Quantum Max Cut on a graph with 13 vertices and 18 edges

On 13 qubits, hᵢⱼ = (1 − SWAPᵢⱼ)/2 projects on a singlet. Bound the top eigenvalue λ of Σ hᵢⱼ over the 18 edges 1–2, 2–3, 3–4, 3–10, 4–5, 4–13, 5–6, 5–11, 6–7, 6–10, 7–8, 7–11, 8–9, 9–10, 10–11, 11–12, 11–13, 12–13.

Bounds are rounded outwards (lower ones down, upper ones up). Percentages come from the printed bounds, and the share of λ that the matching achieves is rounded down.

Any state's score bounds λ from below. A maximum cut, {1,3,5,7,9,10,12,13} | {2,4,6,8,11}, misses 3–10, 9–10, 12–13, and scores 15/2 as a product state. Singlets on the matching 2–3, 4–5, 6–7, 8–9, 10–11, 12–13 leave 1/4 on the other edges, and score 6 + 12/4 = 9.

From above, a star of d edges has Σh ≤ (d+1)/2, so the positive parts of 2⟨h⟩ − 1 form a fractional matching. Its dual, yᵢ + yⱼ ≥ 1 with y = 1 on {2} and 1/2 on {3…13} (0 elsewhere), gives λ ≤ (18 + 6.5)/2 = 12.25.

Squares of Hermitian operators are nonnegative, and expand by h² = h and {hᵢⱼ, hᵢₖ} = (hᵢⱼ + hᵢₖ − hⱼₖ)/2.
  (3 − 2(h₁,₂ + h₂,₃))² = 9 − 6(h₁,₂ + h₂,₃) − 2h₁,₃, weight 47
  (7 − 4(h₃,₄ + h₄,₁₃) − 2h₄,₅)² = 49 − 28(h₃,₄ + h₄,₁₃) − 16h₄,₅ − 4(h₃,₅ + h₅,₁₃) − 8h₃,₁₃, weight 10
  (9 − 3h₄,₅ − 5(h₅,₆ + h₅,₁₁))² = 81 − 30h₄,₅ − 45(h₅,₆ + h₅,₁₁) − 7.5(h₄,₆ + h₄,₁₁) − 12.5h₆,₁₁, weight 4
  (2 − (h₅,₆ + h₆,₇ + h₆,₁₀))² = 4 − 2(h₅,₆ + h₆,₇ + h₆,₁₀) − 0.5(h₅,₇ + h₅,₁₀ + h₇,₁₀), weight 50
  (2 − (h₆,₇ + h₇,₈ + h₇,₁₁))² = 4 − 2(h₆,₇ + h₇,₈ + h₇,₁₁) − 0.5(h₆,₈ + h₆,₁₁ + h₈,₁₁), weight 91
  (4 − 2h₇,₈ − 3h₈,₉)² = 16 − 9h₇,₈ − 12h₈,₉ − 3h₇,₉, weight 11
  (4 − 3h₈,₉ − 2h₉,₁₀)² = 16 − 12h₈,₉ − 9h₉,₁₀ − 3h₈,₁₀, weight 11
  (6 − 3h₃,₁₀ − 2(h₆,₁₀ + h₉,₁₀ + h₁₀,₁₁))² = 36 − 18h₃,₁₀ − 13(h₆,₁₀ + h₉,₁₀ + h₁₀,₁₁) − 3(h₃,₆ + h₃,₉ + h₃,₁₁) − 2(h₆,₉ + h₆,₁₁ + h₉,₁₁), weight 14
  (2 − (h₅,₁₁ + h₇,₁₁ + h₁₀,₁₁))² = 4 − 2(h₅,₁₁ + h₇,₁₁ + h₁₀,₁₁) − 0.5(h₅,₇ + h₅,₁₀ + h₇,₁₀), weight 50
  (3 − 2(h₁₁,₁₂ + h₁₁,₁₃ + h₁₂,₁₃))² = 9 − 6(h₁₁,₁₂ + h₁₁,₁₃ + h₁₂,₁₃), weight 47
The weighted sum is ≥ 0, with constant 47×9 + 10×49 + 4×81 + 50×4 + 91×4 + 11×16 + 11×16 + 14×36 + 50×4 + 47×9 = 3280. Dropping non-edges, each coefficient of −h should reach 282:
  1–2: 47×6 = 282
  2–3: 47×6 = 282
  3–4: 10×28 = 280, short by 2
  3–10: 14×18 = 252, short by 30
  4–5: 10×16 + 4×30 = 280, short by 2
  4–13: 10×28 = 280, short by 2
  5–6: 4×45 + 50×2 = 280, short by 2
  5–11: 4×45 + 50×2 = 280, short by 2
  6–7: 50×2 + 91×2 = 282
  6–10: 50×2 + 14×13 = 282
  7–8: 91×2 + 11×9 = 281, short by 1
  7–11: 91×2 + 50×2 = 282
  8–9: 2×11×12 = 264, short by 18
  9–10: 11×9 + 14×13 = 281, short by 1
  10–11: 14×13 + 50×2 = 282
  11–12: 47×6 = 282
  11–13: 47×6 = 282
  12–13: 47×6 = 282
Since h ≤ 1, λ ≤ (3280 + 60)/282 < 11.8440.

Diagonalization certifies 10.5770 ≤ λ ≤ 10.5771. Measured from the lower end, the stars are 16% off and these squares 12%. At level k of a hierarchy, a semidefinite program finds the best sum of squares of degree-k polynomials in Paulis or swaps:
  Pauli level 1 (78 moments): λ ≤ 15.2910, 45% off
  swap level 1 (2223 moments, 3 s): λ ≤ 10.9762, 3.8% off
  Pauli level 2 (2223 moments, 4 s): λ ≤ 10.7703, 1.8% off

Uncertified ⟨h⟩ at swap level 1 (in brackets, the top eigenstate): 0.87 (0.91) on 1–2, 0.57 (0.53) on 2–3, 0.61 (0.57) on 3–4, 0.65 (0.65) on 3–10, 0.54 (0.39) on 4–5, 0.70 (0.77) on 4–13, 0.70 (0.69) on 5–6, 0.64 (0.66) on 5–11, 0.66 (0.69) on 6–7, 0.52 (0.50) on 6–10, 0.57 (0.38) on 7–8, 0.63 (0.63) on 7–11, 0.77 (0.93) on 8–9, 0.56 (0.39) on 9–10, 0.51 (0.50) on 10–11, 0.40 (0.45) on 11–12, 0.38 (0.36) on 11–13, 0.68 (0.57) on 12–13. The relaxation puts 24.192 on the 78 pairs within {1…13}, where a total spin ≥ 1/2 allows (13 − 1)(13 + 3)/8 = 24. That constraint alone gives 10.9705, closing 1% of the gap.

By the printed squares alone, the matching achieves 9/11.8440 ≥ 75.9% of λ. With an integral matching the star formula would read (18 + 6)/2 = 12, and the squares prove that too.